4-state Potts model on the Cairo pentagonal lattice, with J₁, J₂, J₃, J₄ and J₅

The infinite Cairo pentagonal lattice has sites (0,0), (4,4) of type A and (1,−3), (−3,−1), (3,1), (−1,3) of type B, repeated with periods (8,0) and (0,8), with metric R² = x² + y². Each site has one of 4 colours s, and H = Σ J δ(sᵢ, sⱼ), counting each pair once, with couplings labelled by symmetry class.

class | R² | example | pairs per site
1 | 8 | (5,−1) to (3,1), B–B | 1/3
2 | 10 | (0,0) to (3,1), A–B | 4/3
3 | 20 | (3,1) to (−1,3), B–B | 4/3
4 | 26 | (0,0) to (1,5), A–B | 4/3
5 | 32 | (0,0) to (4,4), A–A | 2/3

Bound the ground-state energy per site, E₀, for (J₁, J₂, J₃, J₄, J₅) = (5, −5, 1, 2, 2), (8, −4, −6, 7, 2), (3, 3, −1, −1, 1) and (6, 3, 3, −3, −1).

With spatial averages P = ⟨δ(sᵢ, sⱼ)⟩, the energy per site is E = (1/3)J₁P₁ + (4/3)J₂P₂ + (4/3)J₃P₃ + (4/3)J₄P₄ + (2/3)J₅P₅. An inequality that holds in every state of a small cluster can be averaged over all the cluster's symmetry images. That makes it a linear constraint on these moments in any configuration, periodic or not. Below, a, b, c, … are the values on a cluster's sites, in order, and brackets give the classes of their pairs. Each step adds a constraint that the last optimum violates, and minimizes E again. The steps were picked from a wider search, with the final certificate known.

For (5, −5, 1, 2, 2), E = (5/3)P₁ − (20/3)P₂ + (4/3)P₃ + (8/3)P₄ + (4/3)P₅. Term by term, E ≥ −20/3 at the moments (P₁, P₂, P₃, P₄, P₅) = (0, 1, 0, 0, 0).
On the triangle a (0,0), b (3,1), c (4,4) [ab, bc in class 2; ac in 5], weights 1, −1, 1 give ⟨Σ N²⟩ = 3 − 4P₂ + 2P₅ ≥ 1, or L₁ = 1 − 2P₂ + P₅ ≥ 0. Here N is the total weight of the sites of one colour, and 4 integers with a given sum have the least Σ N² when as equal as possible. It was −1 at the last optimum; now linear programming gives E ≥ −16/3 at (0, 1, 0, 0, 1).
On the right triangle a (0,0), b (3,1), c (−1,3) [ab, ac in 2; bc in 3], weights −1, 1, 1 give ⟨Σ N²⟩ = 3 − 4P₂ + 2P₃ ≥ 1, or L₂ = 1 − 2P₂ + P₃ ≥ 0. It was −1; now E ≥ −4 at (0, 1, 1, 0, 1).
On (0,0), (3,1), (1,5) [ab in 2; bc in 3; ac in 4], weights 1, −1, 1 give ⟨Σ N²⟩ = 3 − 2P₂ − 2P₃ + 2P₄ ≥ 1, or L₃ = 1 − P₂ − P₃ + P₄ ≥ 0. It was −1; now E ≥ −32/9 at (0, 2/3, 1/3, 0, 1/3).
The certificate is E + 32/9 = (4/3)L₁ + (16/9)L₂ + (4/9)L₃ + (5/3)P₁ + (20/9)P₄, in which no term is negative. From above, a search of periodic cells suggests colour 1 where 3x + 4y ≡ 0, 5, 13, 15, 20, 28, 33, 35, 43 mod 48; colour 2 for 1, 23, 27, 31, 32, 36, 40, 41, 45; colour 3 for 4, 9, 11, 19, 24, 29, 37, 39, 44; otherwise colour 4 (36-site cell). Per cell 0 of 12, 32 of 48, 16 of 48, 0 of 48 and 8 of 24 pairs are alike, which matches the optimum, so E₀ = −32/9.
Relative to the ordering energy (a uniformly random configuration’s energy minus this one’s), 1/12 + 32/9 = 131/36, the gap went 85%, 49%, 12%, 0, and dropping one constraint reopens it to 12% (L₁), 49% (L₂) or 12% (L₃). For general couplings the multipliers are 2J₅/3 on L₁, (4J₃ − 4J₂ − 4J₅)/9 on L₂, (−4J₂ − 8J₃ − 4J₅)/9 on L₃, J₁/3 on P₁ and (4J₂ + 8J₃ + 12J₄ + 4J₅)/9 on P₄. Varying J₃ alone, the proof holds for −3/2 ≤ J₃ ≤ 3/2. Above 3/2 the structure is beaten by colour 1 at (−3,−1), (0,0), (3,1); colour 2 at (1,−3), (−1,3), (−4,4); colour 3 at (5,−1), (−5,1), (0,8); otherwise colour 4, with periods (8,8), (8,−8) (12-site cell), with moments (0, 1/2, 0, 0, 0).

For (8, −4, −6, 7, 2), E = (8/3)P₁ − (16/3)P₂ − 8P₃ + (28/3)P₄ + (4/3)P₅. With L₁ to L₃, E ≥ −8 at (0, 0, 1, 0, 0).
On (3,1), (−1,3), (1,5) [bc in 1; ab, ac in 3], weights −1, 1, 1 give ⟨Σ N²⟩ = 3 + 2P₁ − 4P₃ ≥ 1, or L₄ = 1 + P₁ − 2P₃ ≥ 0. It was −1; now E ≥ −20/3 at (0, 1/2, 1/2, 0, 0).
The certificate is E + 20/3 = (16/3)L₃ + (4/3)L₄ + (4/3)P₁ + 4P₄ + (4/3)P₅. Take colour 1 at (−4,4); colour 2 at (4,4); colour 3 at (1,−3), (−3,−1), (0,0), (3,1), (−1,3); otherwise colour 4, with periods (8,8), (8,−8) (12-site cell). Per cell 0 of 4, 8 of 16, 8 of 16, 0 of 16 and 0 of 8 pairs are alike, which matches the optimum, so E₀ = −20/3.
Relative to the ordering energy, 20/3, the gap went 20%, 0, and dropping one constraint reopens it to 40% (L₃) or 20% (L₄). In this structure (4,12) and (4,4) and their periodic copies can each change at no cost, and no two share a term, so the residual entropy is at least (1/6) ln 2 per site.

For (3, 3, −1, −1, 1), E = P₁ + 4P₂ − (4/3)P₃ − (4/3)P₄ + (2/3)P₅. With L₁ to L₄, E ≥ −2 at (0, 0, 1/2, 1, 0).
On (5,−1), (0,0), (4,4) [ab, ac in 4; bc in 5], weights −1, 1, 1 give ⟨Σ N²⟩ = 3 − 4P₄ + 2P₅ ≥ 1, or L₅ = 1 − 2P₄ + P₅ ≥ 0. It was −1; now E ≥ −4/3 at (0, 0, 1/2, 1, 1).
The certificate is E + 4/3 = (2/3)L₄ + (2/3)L₅ + (1/3)P₁ + 4P₂. Take colour 1 at (−4,4), (4,4); colour 2 at (5,−1), (0,0), (−5,1), (7,3), (1,5); otherwise colour 3, with periods (8,8), (8,−8) (12-site cell). Per cell 0 of 4, 0 of 16, 8 of 16, 8 of 16 and 0 of 8 pairs are alike, and the moments are (0, 0, 1/2, 1/2, 0), so E₀ = −4/3.
Relative to the ordering energy, 3/4 + 4/3 = 25/12, the gap went 32%, 0, and dropping one constraint reopens it to 32% (L₄) or 32% (L₅). The simpler choice of colour 1 where x ≡ 4 mod 8; colour 2 for 0; colour 3 for 5, 7; otherwise colour 4 (6-site cell) has moments (0, 0, 1/2, 0, 0), so the certificate's nonzero term is L₅ = 1, and it lies (2/3)·1 = 2/3 above the lower bound.

For (6, 3, 3, −3, −1), E = 2P₁ + 4P₂ + 4P₃ − 4P₄ − (2/3)P₅. With L₁ to L₅, E ≥ −14/3 at (0, 0, 0, 1, 1).
On (4,−4), (0,0), (3,1) [bc in 2; ac in 4; ab in 5], weights −1, 1, 1 give ⟨Σ N²⟩ = 3 + 2P₂ − 2P₄ − 2P₅ ≥ 1, or L₆ = 1 + P₂ − P₄ − P₅ ≥ 0. It was −1; now E ≥ −26/9 at (0, 0, 0, 2/3, 1/3).
The certificate is E + 26/9 = (10/9)L₅ + (16/9)L₆ + 2P₁ + (20/9)P₂ + 4P₃. Take colour 1 at (−1,−5), (5,−1), (0,0), (−5,1), (1,5); colour 2 at (9,−3), (7,3), (−3,7), (8,8), (3,9); colour 3 at (7,−5), (−4,−4), (1,−3), (−1,3), (4,4), (9,5), (0,8); otherwise colour 4, with periods (16,0), (0,16) (24-site cell). Per cell 0 of 8, 0 of 32, 0 of 32, 20 of 32 and 4 of 16 pairs are alike, and the moments are (0, 0, 0, 5/8, 1/4), so −26/9 ≤ E₀ ≤ −8/3. The gap, (16/9)·(1/8) = 2/9, comes from L₆ = 1/8. The search did not close it.
Relative to the ordering energy, 4/3 + 8/3 = 4, the gap went 50%, 5.6%, and dropping one constraint widens it to 33% (L₅) or 50% (L₆). The simpler choice of colour 1 at (7,3), (−4,4), (1,5); colour 2 at (5,−1), (0,0), (−5,1); colour 3 at (−3,−1), (3,1), (0,8); otherwise colour 4, with periods (8,8), (8,−8) (12-site cell) has moments (0, 0, 0, 1/2, 0), so the certificate's nonzero term is L₆ = 1/2, and it lies (16/9)·(1/2) = 8/9 above the lower bound.

The searches whose results were kept took 0.1 s.